Necessary and sufficient conditions for the well (3 − r)²e^(−r) to bind

In the continuum in three dimensions, H = −∇² − g v(r) (ħ = 1, mass ½), with v(r) = (3 − r)²e^(−r). For angular momenta ℓ = 0, 1, 3, 4, 5, 7 and 15, bound the coupling at which the first bound state appears.

Bounds and their coefficients are rounded outwards (lower bounds down, sufficient couplings up). The table of lower bounds and the errors come from the printed numbers.

With t = ln r and λ = ℓ + ½, a sector binds exactly when some w(t), which stands for √r times the radial function, has ∫(w′² + λ²w²) dt < g∫q w² dt, where q = r²v. Hölder's inequality and the sharp Sobolev inequality on the line then require g^p I(p) ≥ C(2λ)^(2p−1), with I(p) = ∫q^p dt and C = p^p Γ(p)²/((p − 1)^(p−1) Γ(2p)) (Glaser–Martin–Grosse–Thirring). p = 1 is Bargmann's condition.

I(1) = ∫ [(9r − 6r² + r³)e^(−r)] dr = 9 − 12 + 6 = 3, so g ≥ 2λ/3
I(2) = ∫ [(81r³ − 108r⁴ + 54r⁵ − 12r⁶ + r⁷)e^(−2r)] dr = 243/8 − 81 + 405/4 − 135/2 + 315/16 = 45/16 = 2.8125, so g ≥ 1.3770λ^(3/2)
I(3) = ∫ [(729r⁵ − 1458r⁶ + 1215r⁷ − 540r⁸ + 135r⁹ − 18r¹⁰ + r¹¹)e^(−3r)] dr = 120 − 480 + 2800/3 − 89600/81 + 22400/27 − 89600/243 + 492800/6561 = 20840/6561 ≈ 3.17635, so g ≥ 1.3136λ^(5/3)
I(4) = ∫ [(6561r⁷ − 17496r⁸ + 20412r⁹ − 13608r¹⁰ + 5670r¹¹ − 1512r¹² + 252r¹³ − 24r¹⁴ + r¹⁵)e^(−4r)] dr = 8190315/2097152 ≈ 3.90545, so g ≥ 1.2205λ^(7/4)
I(6) ≈ 6.68820, so g ≥ 1.0869λ^(11/6)
p → ∞ is Hardy's bound. q peaks at r ≈ 1.00, where dq/dr = −r(r − 1)(r − 3)(r − 6)e^(−r) vanishes, and q ≤ 1.4716 gives g ≥ 0.67953λ².

The resulting lower bounds on g are:
ℓ | p = 1 | 2 | 3 | 4 | 6 | ∞
0 | 0.333 | 0.486 | 0.413 | 0.362 | 0.305 | 0.169
1 | 1.00 | 2.52 | 2.58 | 2.48 | 2.28 | 1.52
3 | 2.33 | 9.01 | 10.59 | 10.93 | 10.80 | 8.32
4 | 3.00 | 13.1 | 16.1 | 16.96 | 17.12 | 13.7
5 | 3.66 | 17.7 | 22.5 | 24.10 | 24.74 | 20.5
7 | 5.00 | 28.2 | 37.7 | 41.4 | 43.69 | 38.2
15 | 10.3 | 84.0 | 126 | 147 | 165.3 | 163

Martin's s-wave condition is g² ∫v dr ∫r²v dr ≥ 1. Here ∫v dr = 9 − 6 + 2 = 5 and ∫r²v dr = 18 − 36 + 24 = 6, so g ≥ 0.182.

Any trial w gives a sufficient coupling, the left side's integral over the right's. Calogero's has a kink at r = R, and the Sobolev optimizers are smooth.
ℓ = 0: √min(r/R, R/r) with R = 0.92 gives 1/1.5902, or 0.629. √sech(ln(r/0.92)) gives (3π/8)/2.18104, or 0.5402.
ℓ = 1: min(r/R, R/r)^(3/2) with R = 0.94 gives 3/0.81422, or 3.69. sech(3 ln(r/0.89)/2) gives 4/1.46022, or 2.740.
ℓ = 3: min(r/R, R/r)^(7/2) with R = 0.98 gives 7/0.40117, or 17.5. sech³(7 ln(r/0.92)/6) gives (64/5)/1.15281, or 11.104.
ℓ = 4: min(r/R, R/r)^(9/2) with R = 0.97 gives 9/0.31748, or 28.4. sech³(3 ln(r/0.94)/2) gives (576/35)/0.947288, or 17.373.
ℓ = 5: min(r/R, R/r)^(11/2) with R = 0.99 gives 11/0.26225, or 42.0. sech⁵(11 ln(r/0.94)/10) gives (512/21)/0.979961, or 24.880.
ℓ = 7: min(r/R, R/r)^(15/2) with R = 1 gives 15/0.19406, or 77.3. sech⁸(15 ln(r/0.95)/16) gives (98304/2431)/0.915263, or 44.19.
ℓ = 15: min(r/R, R/r)^(31/2) with R = 1.1 gives 31/0.093530, or 332. sech⁸(31 ln(r/0.99)/16) gives (1015808/12155)/0.473013, or 176.7.

A validated node count gives the true thresholds, and relative errors are measured from the middle of its interval. The table has them for the better upper bound and for the best finite p above. Its last columns share out the latter's loss, unless that is negligible, between the two inequalities, in the true state (uncertified).
ℓ | between | upper bound's error | p | its error | Hölder's share | Sobolev's
0 | 0.53683 and 0.53684 | 0.63% | 2 | 9.5% | 83% | 17%
1 | 2.7182 and 2.7183 | 0.80% | 3 | 5.1% | 80% | 20%
3 | 11.0878 and 11.0879 | 0.15% | 4 | 1.4% | 93% | 7%
4 | 17.2915 and 17.2916 | 0.47% | 6 | 0.99% | 67% | 33%
5 | 24.8511 and 24.8512 | 0.12% | 6 | 0.45% | 84% | 16%
7 | 44.044 and 44.045 | 0.33% | 6 | 0.80% | 70% | 30%
15 | 175.16 and 175.17 | 0.88% | 6 | 5.6% | 54% | 46%